Temple and Schur bounds for V₂Cr₂ as an open chain of 4

Sites 1, 2 are V⁴⁺ (s = 1/2); sites 3, 4 are Cr³⁺ (s = 3/2). H = Σ J Sᵢ·Sⱼ over 3 bonds (model values, cm⁻¹):
J = 180 on 1–2
J = 30 on 2–3
J = 8 on 3–4
Bound E(S), the lowest energy of total spin S, and find the ground state's spin.

Bounds are rounded outwards (lower ones down, upper ones up), and the terms of Schur's sum are rounded up. Errors and differences come from the printed numbers.

With S(…) summing spins, H is H₀ = 180 S₁·S₂ + 8 S(1,2,4)·S₃ plus V = −8 S₁·S₃ + 22 S₂·S₃. If S(1,2) and S(1,2,4) have spins a and b, H₀ has Kambe's levels ε = 90 a(a+1) − 4 b(b+1) + 4 S(S+1) − 150. Piece by piece,
  −8 S₁·S₃ ≥ −8×(1/2)×(3/2) = −6
  22 S₂·S₃ ≥ −22×(1/2)×(3/2 + 1) = −27.5
So V ≥ −6 − 27.5 = −33.5.

By Weyl, a sector's nth level is at least its nth ε − 33.5; ρ is this bound for n = 2. Its first Kambe state has ⟨H⟩ = η ≥ E, where each bond of V adds J × projection factors × the dot product of the groups it joins. V's squared elements w to other states follow from 6j symbols, and only nonzero ones are listed. Temple gives E ≥ η − Σw/(ρ − η) if η < ρ. The Schur complement gives E ≥ L if L < ρ and Σ w/(ε − 33.5 − L) ≤ η − L.

S = 1, 4 multiplets: (a, b) = (0, 3/2) at ε = −157, (1, 5/2) at 3, (1, 3/2) at 23, (1, 1/2) at 35.
  η = −157 + 0 + 0 = −157, and ρ = −30.5.
  To (1, 5/2) at 3: w = (−8 − 22)²×9/40 = 202.5
  To (1, 3/2) at 23: w = (−8 − 22)²×121/240 = 453.75
  To (1, 1/2) at 35: w = (−8 − 22)²×5/24 = 187.5
  Temple: E ≥ −157 − 843.75/126.5 ≥ −163.67.
  Schur: L = −162.66 works, as 202.5/132.16 + 453.75/152.16 + 187.5/164.16 ≤ 1.533 + 2.983 + 1.143 = 5.659 ≤ 5.66.

S = 0, 2 multiplets: (a, b) = (0, 3/2) at ε = −165, (1, 3/2) at 15.
  η = −165 + 0 + 0 = −165, and ρ = −18.5.
  To (1, 3/2) at 15: w = (−8 − 22)²×15/16 = 843.75
  Temple: E ≥ −165 − 843.75/146.5 ≥ −170.76.
  Schur: L = −170.55 works, as 843.75/152.05 ≤ 5.55 ≤ 5.55.

S = 2, 4 multiplets: (a, b) = (0, 3/2) at ε = −141, (1, 5/2) at 19, (1, 3/2) at 39, (1, 1/2) at 51.
  η = −141 + 0 + 0 = −141, and ρ = −14.5.
  To (1, 5/2) at 19: w = (−8 − 22)²×21/40 = 472.5
  To (1, 3/2) at 39: w = (−8 − 22)²×3/80 = 33.75
  To (1, 1/2) at 51: w = (−8 − 22)²×3/8 = 337.5
  Temple: E ≥ −141 − 843.75/126.5 ≥ −147.67.
  Schur: L = −146.85 works, as 472.5/132.35 + 33.75/152.35 + 337.5/164.35 ≤ 3.571 + 0.222 + 2.054 = 5.847 ≤ 5.85.

Diagonalization certifies −161.824 ≤ E(1) ≤ −161.823. Errors from that upper end, relative to η − E ≈ −157 + 161.823 = 4.823, with Schur and Ritz keeping the lowest Kambe states exactly:
  Weyl: ≥ −190.5 (595%)
  Temple: ≥ −163.67 (38%)
  1 state: ≥ −162.66 (17%), ≤ −157 (100%)
  2 states: ≥ −162.35 (11%), ≤ −158.38 (71%)
  3 states: ≥ −162.08 (5.3%), ≤ −160.78 (22%)

For other spins Weyl gives E(3) ≥ −150.5 from (0, 3/2), E(4) ≥ 41.5 from (1, 5/2). So S = 0 is lowest, by between −161.824 + 165 = 3.176 and −161.823 + 170.55 = 8.727 cm⁻¹.